Bounds on the lowest ²A₁ and ⁴E levels of HeH₄³⁺ (trigonal bipyramid, R = 1 bohr)

Three electrons move in the continuum around fixed nuclei: He and H(1) are the poles of a trigonal bipyramid with every edge R, and H(2), H(3) and H(4) go round its equator, where R = 1. In atomic units Ĥ = h₁ + h₂ + h₃ + 1/r₁₂ + 1/r₁₃ + 1/r₂₃, with h = −∇²/2 − 2/r_He − 1/r_H(1) − 1/r_H(2) − 1/r_H(3) − 1/r_H(4). Energies omit the nuclear repulsion, 6·1/1 + 3·2/1 + 2/1.633 ≈ 13.225. The point group is C3v, with He at (0, 0, 0.68), H(1) at (0, 0, −0.95) and H(2) at (0.58, 0, −0.14) and the others placed by symmetry. In each of the sectors ²A₁ (totally symmetric) and ⁴E (transforming like x), the levels are E₀ ≤ E₁ ≤ …, with each multiplet counted once. Enclose E₀.

Bounds are rounded outwards (lower ones and ρ down, upper ones up). Percentage gaps come from the printed numbers.

The simplest bound unites the centres. With the hydrogen-like g_A = −∇²/2 − 6/r_A, h = (1/3)g_He + (1/6)g_H(1) + (1/6)g_H(2) + (1/6)g_H(3) + (1/6)g_H(4), so dropping the repulsion and filling each g's shells gives at least −40.5 for doublets (1s² 2s) and −27 for quartets (1s 2s 2p). The states of h below −0.92 are counted by the eigenvalues above 1 of its Birman–Schwinger kernel. Expanding that in 1925 Sturmians, with a bound on the rest, shows that eigenvalue number 30 is at most 0.944, so there are only 29: 10×a₁ + 9×e + a₂. Gaussian orbitals |i⟩ approximate those, and 4×a₁ + 3×e more allow for correlation. Bounds on their residuals prove h ≥ Σ eᵢ|i⟩⟨i| − 0.92(1 − P), where P projects on all 39. These are the main ones used below, with their radius about the centre of charge, their mean inverse distance from each kind of centre (which shows where they sit) and their e:

orbital | √⟨r²⟩ | ⟨1/r_He⟩ | ⟨1/r_H(1)⟩ | ⟨1/r_H(2)⟩ | e
1a₁ | 0.804 | 1.72 | 0.90 | 1.29 | −6.075
2a₁ | 1.10 | 1.42 | 1.24 | 1.01 | −4.189
1e | 1.23 | 0.88 | 0.77 | 1.06 | −3.426
3a₁ | 1.83 | 0.73 | 0.74 | 0.72 | −2.524
4a₁ | 1.8 | 0.82 | 0.85 | 0.70 | −2.268
2e | 1.9 | 0.66 | 0.62 | 0.62 | −1.971
3e | 2.0 | 0.56 | 0.53 | 0.62 | −1.859
1a₂ | 3.3 | 0.35 | 0.34 | 0.36 | −1.094

Without repulsion a configuration has its bare energy, the sum of its e. Bazley's projection restores part of the repulsion: by Cauchy–Schwarz, 1/r₁₂ is at least the operator that is (Q r₁₂ Q)⁻¹ on a set Q of orbital pairs and 0 elsewhere. One use of it is to split Ĥ into pairs, as half the sum of hᵢ + hⱼ + 2/rᵢⱼ. Each term is then above −8.793 (³A₁) as a triplet and −9.968 (¹A₁) as a singlet. That gives (3/4)(−8.793 − 9.968) ≥ −14.071 for doublets, which have on average 3/2 pairs of each kind, and (3/2)(−8.793) ≥ −13.190 for quartets, whose three pairs are all triplets. With the three projected repulsions kept together, a state with an electron outside P is only known to lie above the other two electrons' bound plus that electron's −0.92. That is a ceiling on the bounds, at −11.005 − 0.92 = −11.925 for doublets and −9.510 − 0.92 = −10.430 for quartets. With all pairs in Q, the sectors with the lowest bounds are:

sector | lowest configuration | bare | configurations | E₀ ≥
²A₁ | (1a₁)² 2a₁ | −6.075 − 6.075 − 4.189 = −16.339 | 3656 | −13.550
²E | (1a₁)² 1e | −6.075 − 6.075 − 3.426 = −15.576 | 6588 | −12.912
²A₂ | (1a₁)² 1a₂ | −6.075 − 6.075 − 1.094 = −13.244 | 2928 | ceiling
⁴E | 1a₁ 2a₁ 1e | −6.075 − 4.189 − 3.426 = −13.690 | 3042 | −11.532
⁴A₁ | 1a₁ 2a₁ 3a₁ | −6.075 − 4.189 − 2.524 = −12.788 | 1586 | −10.942
⁴A₂ | 1a₁ (1e)² | −6.075 − 3.426 − 3.426 = −12.927 | 1469 | −10.821

The next bare energies in ²A₁ are (1a₁)² 3a₁ at −14.674, 1a₁ (2a₁)² at −14.453 and (1a₁)² 4a₁ at −14.418. The next bare energies in ⁴E are 1a₁ 2a₁ 2e at −12.235, 1a₁ 2a₁ 3e at −12.123 and 1a₁ 1e 3a₁ at −12.025. With Q limited to pairs of the lowest orbitals (35 s in all), the ceiling and the first two levels' bounds are:

orbitals | ²A₁ ceiling | E₀ ≥ | E₁ ≥ | ⁴E ceiling | E₀ ≥ | E₁ ≥
2 | −12.053 | −13.808 | −13.658 | −10.499 | −13.006 | −12.027
4 | −12.033 | −13.787 | −13.638 | −10.499 | −11.690 | −11.551
5 | −12.010 | −13.744 | −13.359 | −10.478 | −11.665 | −11.530
8 | −12.004 | −13.715 | −12.907 | −10.472 | −11.642 | −11.412
13 | −11.995 | −13.690 | −12.496 | −10.464 | −11.614 | −10.693
18 | −11.988 | −13.677 | −12.483 | −10.460 | −11.607 | −10.661
29 | −11.984 | −13.666 | −12.475 | −10.457 | −11.596 | −10.513
33 | −11.954 | −13.614 | −12.428 | −10.445 | −11.568 | −10.494
39 | −11.925 | −13.550 | −12.384 | −10.430 | −11.532 | −10.473

For a normalized ψ of K symmetrized correlated Gaussians, λ = ⟨Ĥ⟩ is an upper bound and r = (Ĥ − λ)ψ is the residual. If λ < ρ ≤ E₁, then (Ĥ − E₀)(Ĥ − ρ) ≥ 0, which gives Temple's E₀ ≥ λ − ‖r‖²/(ρ − λ). Even with half its kinetic energy, h is certified to stay above −8.1. So with T the electrons' kinetic energy and any s > 0, Ĥ + c ≥ (T + s)/2 for c = 24.3 + s/2. Dividing the product by Ĥ + c discounts the residual's short wavelengths, and gives the weighted bound E₀ ≥ λ − μ(ρ + c)/(ρ − λ) for a certified μ ≥ 2⟨r|(T + s)⁻¹|r⟩. Both norms are rounded up far enough to cover the rounding of λ.

²A₁ has ρ = −12.384, s = 5 and c = 26.8:

K | λ | ‖r‖² | μ | Temple's bound | weighted bound | seconds
2 | −13.169 | 10.9 | 0.390 | −27.1 | −20.332 | 0.3
4 | −13.280 | 8.47 | 0.256 | −22.74 | −17.399 | 0.7
8 | −13.375 | 7.02 | 0.135 | −20.46 | −15.339 | 1.7
16 | −13.422 | 4.65 | 0.0558 | −17.91 | −14.197 | 5.0
32 | −13.444 | 3.15 | 0.0203 | −16.42 | −13.721 | 17
64 | −13.4517 | 1.59 | 0.00674 | −14.95 | −13.5428 | 60
128 | −13.4540 | 0.874 | 0.00176 | −14.271 | −13.4778 | 240

In the last row ρ − λ = 1.0700, so the weighted bound subtracts 0.00176·14.416/1.0700 ≤ 0.0238.

⁴E has ρ = −10.473, s = 5 and c = 26.8:

K | λ | ‖r‖² | μ | Temple's bound | weighted bound | seconds
2 | −11.188 | 8.43 | 0.338 | −23.0 | −18.907 | 0.3
4 | −11.354 | 7.50 | 0.216 | −19.87 | −15.357 | 0.6
8 | −11.438 | 4.83 | 0.0964 | −16.45 | −13.070 | 1.7
16 | −11.475 | 3.80 | 0.0435 | −15.27 | −12.184 | 5.7
32 | −11.491 | 2.10 | 0.0163 | −13.56 | −11.753 | 18
64 | −11.4978 | 1.34 | 0.00562 | −12.81 | −11.5874 | 67
128 | −11.4997 | 0.745 | 0.00167 | −12.226 | −11.5263 | 260

In the last row ρ − λ = 1.0267, so the weighted bound subtracts 0.00167·16.327/1.0267 ≤ 0.0266.

Here are the lower bounds together. In brackets is each one's gap to the best upper bound, relative to the ionization energy (the ion's ground energy, from a separate trial function, less this level's upper bound: −10.951 + 13.454 = 2.503 for ²A₁) and the mean electron repulsion (2.064 for ⁴E).

method | ²A₁ | ⁴E
united centres | −40.5 (1081%) | −27 (751%)
bare | −16.339 (115%) | −13.690 (106%)
pairs | −14.071 (25%) | −13.190 (82%)
Bazley, 39 orbitals | −13.550 (3.8%) | −11.532 (1.6%)
Temple | −14.271 (33%) | −12.226 (35%)
weighted | −13.4778 (0.95%) | −11.5263 (1.3%)
E₀ ∈ | [−13.4778, −13.4540] | [−11.5263, −11.4997]

⁴E − ²A₁ is in [1.9277, 1.9781], and the first row whose bound on ⁴E proves that order is "pairs". Adding at least 13.224 for the centres puts ²A₁ above −0.254, at least 3.093 above separated ground-state He + H + H⁺ + H⁺ + H⁺ (at most −(2 − 5/16)² − 1/2 ≤ −3.347, by a screened 1s² trial function). Adding at least 13.224 for the centres puts ⁴E above 1.697, at least 4.697 above separated ground-state He⁺ + H + H + H⁺ + H⁺ (−2 − 1/2 − 1/2 = −3). The lowest doublet is ²A₁, as the same methods give ²E ≥ −12.912 and at least −11.925 in every other sector. The lowest quartet is ⁴E, as the same methods give ⁴A₁ ≥ −10.942 and ⁴A₂ ≥ −10.821. The last trial functions have these means, which are not bounds (Σ runs over the electrons or their pairs, and equivalent centres are averaged):

state | kinetic energy | r₁₂ | Σ1/rᵢⱼ | Σ1/r_He | Σ1/r_H(1) | Σ1/r_H(2)
²A₁ | 5.937 | 1.42 | 2.668 | 4.394 | 3.041 | 3.410
⁴E | 6.252 | 1.68 | 2.064 | 3.773 | 2.840 | 3.143